Six particles with an exponential well in two dimensions: the lowest level of each permutation symmetry

Six particles of equal mass move in the two-dimensional continuum at zero total momentum, with H = Σpᵢ²/2m + Σv(rᵢⱼ) over 15 pairs and v(r) = −12 exp(−r). Units are ħ = m = 1. Functions of their positions are sorted by Young diagrams, from the symmetric [6] to the antisymmetric [1,1,1,1,1,1]. Bound the bottom E of the spectrum for each diagram. Which orderings follow?

Bounds and ranges are rounded outwards (lower ends down, upper ends up). Gaps come from the printed numbers.

Pairs. At zero total momentum H is the sum over pairs of ap² + v with a = 2/6 (Hall–Post), so an even pair is above that operator's lowest even level, and an odd pair above its lowest odd one (0 if there is none). These are at least −6.626 and −3.836. On average, even pairs outnumber odd ones by the diagram's content, Σ(column − row).
Stars. H is also half the sum, over each choice of a central particle, of the others moving independently around it in ap² + v with a = 1/5 (Lévy-Leblond). They must fill its levels as if each column of the diagram were one kind of fermion. Let Fₙ be the sum of the lowest n states; labels such as 1p count the levels within a partial wave. A column of length n then contributes [(6 − n)Fₙ + nFₙ₋₁]/2. The lowest states are at or above −7.346 (1s), −4.819 (1p ×2), −3.509 (2s) and −3.050 (1d ×2).
diagram | content | even, odd pairs | pairs: E ≥
[6] | 15 | 15, 0 | −99.39
[5,1] | 9 | 12, 3 | −91.02
[4,2] | 5 | 10, 5 | −85.44
[4,1,1] | 3 | 9, 6 | −82.65
[3,3] | 3 | 9, 6 | −82.65
[3,2,1] | 0 | 7.5, 7.5 | −78.47
[3,1,1,1] | −3 | 6, 9 | −74.28
[2,2,2] | −3 | 6, 9 | −74.28
[2,2,1,1] | −5 | 5, 10 | −71.49
[2,1,1,1,1] | −9 | 3, 12 | −65.91
[1,1,1,1,1,1] | −15 | 0, 15 | −57.54
Stars beat pairs for none of these; for [1,1,1,1,1,1] they give 3 F₅ ≥ −70.63.

Upper bounds come from one determinant for each column, a product that has exactly that symmetry because the columns fill nested sets of oscillator orbitals, the lowest being exp(−r²/2s), filled in the order x, y, xx, xy, …. With Q quanta, their internal kinetic energy is (Q + 5)/2s, and their potential energy is a sum of Talmi integrals Iₖ, the means of v in the densities r²ᵏ exp(−r²/2s). As v is concave in r², any tangent α + λr² lies above it, and that solvable problem bounds E from the same side (envelope theory). The gap to the best lower bound is relative to the size of the lower bound.
diagram | Q | ⟨V⟩ | s | E ≤ | envelope: E ≤ | gap
[6] | 0 | 15I₀ | 0.111 | −98.76 | −90.10 | 0.63%
[5,1] | 1 | 12I₀ + 3I₁ | 0.123 | −89.89 | −80.40 | 1.2%
[4,2] | 2 | (39/4)I₀ + (9/2)I₁ + (3/4)I₂ | 0.136 | −81.77 | −71.64 | 4.3%
[4,1,1] | 2 | 9I₀ + 6I₁ | 0.135 | −81.32 | −71.64 | 1.6%
[3,3] | 3 | (33/4)I₀ + (9/2)I₁ + (9/4)I₂ | 0.148 | −74.37 | −63.67 | 10%
[3,2,1] | 3 | 7I₀ + 7I₁ + I₂ | 0.147 | −73.58 | −63.67 | 6.2%
[3,1,1,1] | 4 | (23/4)I₀ + (35/4)I₁ − (7/4)I₂ + (9/4)I₃ | 0.16 | −67.21 | −56.36 | 9.5%
[2,2,2] | 4 | 5I₀ + 8I₁ + 2I₂ | 0.158 | −66.06 | −56.36 | 11%
[2,2,1,1] | 5 | (69/16)I₀ + (153/16)I₁ − (33/16)I₂ + (51/16)I₃ | 0.173 | −60.53 | −49.64 | 15%
[2,1,1,1,1] | 6 | (21/8)I₀ + (93/8)I₁ − (33/8)I₂ + (39/8)I₃ | 0.186 | −54.10 | −43.44 | 18%
[1,1,1,1,1,1] | 8 | 15I₁ − 9I₂ + 9I₃ | 0.213 | −42.43 | −32.42 | 26%

What follows. The bounds order 44 of the 55 pairs of diagrams, through chains of these steps: [6] is below [5,1]; [5,1] is below [4,2], [4,1,1] and [3,3]; [4,2] and [4,1,1] are below [3,2,1], [3,1,1,1] and [2,2,2]; [3,3] is below [3,1,1,1], [2,2,2] and [2,2,1,1]; [3,2,1] is below [2,2,1,1] and [2,1,1,1,1]; [3,1,1,1] and [2,2,2] are below [2,1,1,1,1] and [1,1,1,1,1,1]; and more. The step from [6] to [5,1] costs between 7.7 and 9.5.